A particle in a convex octagon

The vertices are A(0, 0), B(7, 1), C(9, 3), D(9, 5), E(7, 6), F(6, 6), G(1, 5) and H(0, 4). Bound the lowest eigenvalue λ of the continuum −∇² with hard walls.

Bounds are rounded outwards (lower ones down, upper ones up), and mean energies are rounded up. Gaps and errors come from the printed bounds.

Each side has a linear function d that vanishes on it, and a point's distance from it is d/|∇d|.

side | function | length | value at (4, 3) | length/distance
AB | d₁ = 7y − x | 5√2 | 17 | 50/17
BC | d₂ = y + 6 − x | 2√2 | 5 | 4/5
CD | d₃ = 9 − x | 2 | 5 | 2/5
DE | d₄ = 19 − x − 2y | √5 | 9 | 5/9
EF | d₅ = 6 − y | 1 | 3 | 1/3
FG | d₆ = x + 24 − 5y | √26 | 13 | 2
GH | d₇ = x + 4 − y | √2 | 5 | 2/5
HA | d₈ = x | 4 | 4 | 1

The area is S = 41.5, the perimeter P = 25.6488, and the last column adds up to Q = 8.4301. As 2d₁ + d₂ + 3d₆ = 78, the inradius is R ≤ 78/(10√2 + √2 + 3√26) ≤ 2.529. With j = 2.4048255… the first zero of J₀, the classical inequalities for convex regions give:

name | inequality | bound
Hersch | λ ≥ (π/2R)² | 0.3857
Makai | λ ≥ (πP/4S)² | 0.2356
Faber–Krahn | λ ≥ πj²/S | 0.4377
Pólya–Szegő | λ ≤ j²Q/2S | 0.5874
Pólya | λ ≤ (πP/2S)² | 0.9425

Next, |∇ψ|² = (∂yψ)² + (∂xψ)². The longest chords in these directions are (36/7)×(0, 1) (between F and (6, 6/7)) and 9×(1, 0) (between H and (9, 4)). On a chord t×v, the squared derivative along v costs at least π²/t², so λ ≥ π²(49/1296 + 1/81) ≥ 0.4950.

Barta's bound is the infimum of −∇²φ/φ for a positive φ. With φ = d₁ d₃^0.9 d₄^0.2 d₆^0.9 d₇^0.1 d₈^0.9 that ratio is

0.09/d₃² + 0.8/d₄² + 2.34/d₆² + 0.18/d₇² + 0.09/d₈² − 1.8/(d₁d₃) + 5.2/(d₁d₄) + 64.8/(d₁d₆) + 1.6/(d₁d₇) + 1.8/(d₁d₈) − 0.36/(d₃d₄) + 1.62/(d₃d₆) + 0.18/(d₃d₇) + 1.62/(d₃d₈) − 3.24/(d₄d₆) − 0.04/(d₄d₇) + 0.36/(d₄d₈) − 1.08/(d₆d₇) − 1.62/(d₆d₈) − 0.18/(d₇d₈).

Exact Bernstein coefficients on 28 triangles show it to be at least 0.413. At (4.6, 3.4), where d = (19.2, 4.8, 4.4, 7.6, 2.6, 11.6, 5.2, 4.6), it is 0.4141. This bound is below Faber–Krahn's.

Crouzeix–Raviart elements prove λ₂ ≥ 0.935, so Temple's bound is mean − variance/(0.935 − mean). The trial states are d₁d₂d₃d₄d₅d₆d₇d₈ times a polynomial. The mean energy and variance below belong to the polynomial that is best for Temple, and Rayleigh's upper bound has its own.

degree | terms | mean | variance | Temple | Rayleigh | gap/Rayleigh | time
0 | 1 | 0.8605 | 0.561 | no bound | 0.8605 | – | 6 ms
1 | 3 | 0.6771 | 0.226 | no bound | 0.6568 | – | 8 ms
2 | 6 | 0.6322 | 0.1836 | 0.0258 | 0.5958 | 96% | 10 ms
4 | 15 | 0.6082 | 0.15142 | 0.1448 | 0.5567 | 74% | 20 ms
6 | 28 | 0.5982 | 0.11824 | 0.2471 | 0.5455 | 55% | 20 ms
8 | 45 | 0.5974 | 0.08665 | 0.3407 | 0.5417 | 37% | 50 ms

Lehmann–Goerisch with 1076 quintic finite-element functions gives 0.5385716 ≤ λ ≤ 0.5385725. Measured from the latter, Temple's error at degree 8 is about 63 times Rayleigh's. At F, with 168.7°, ψ grows as r^1.07, but these polynomials as r².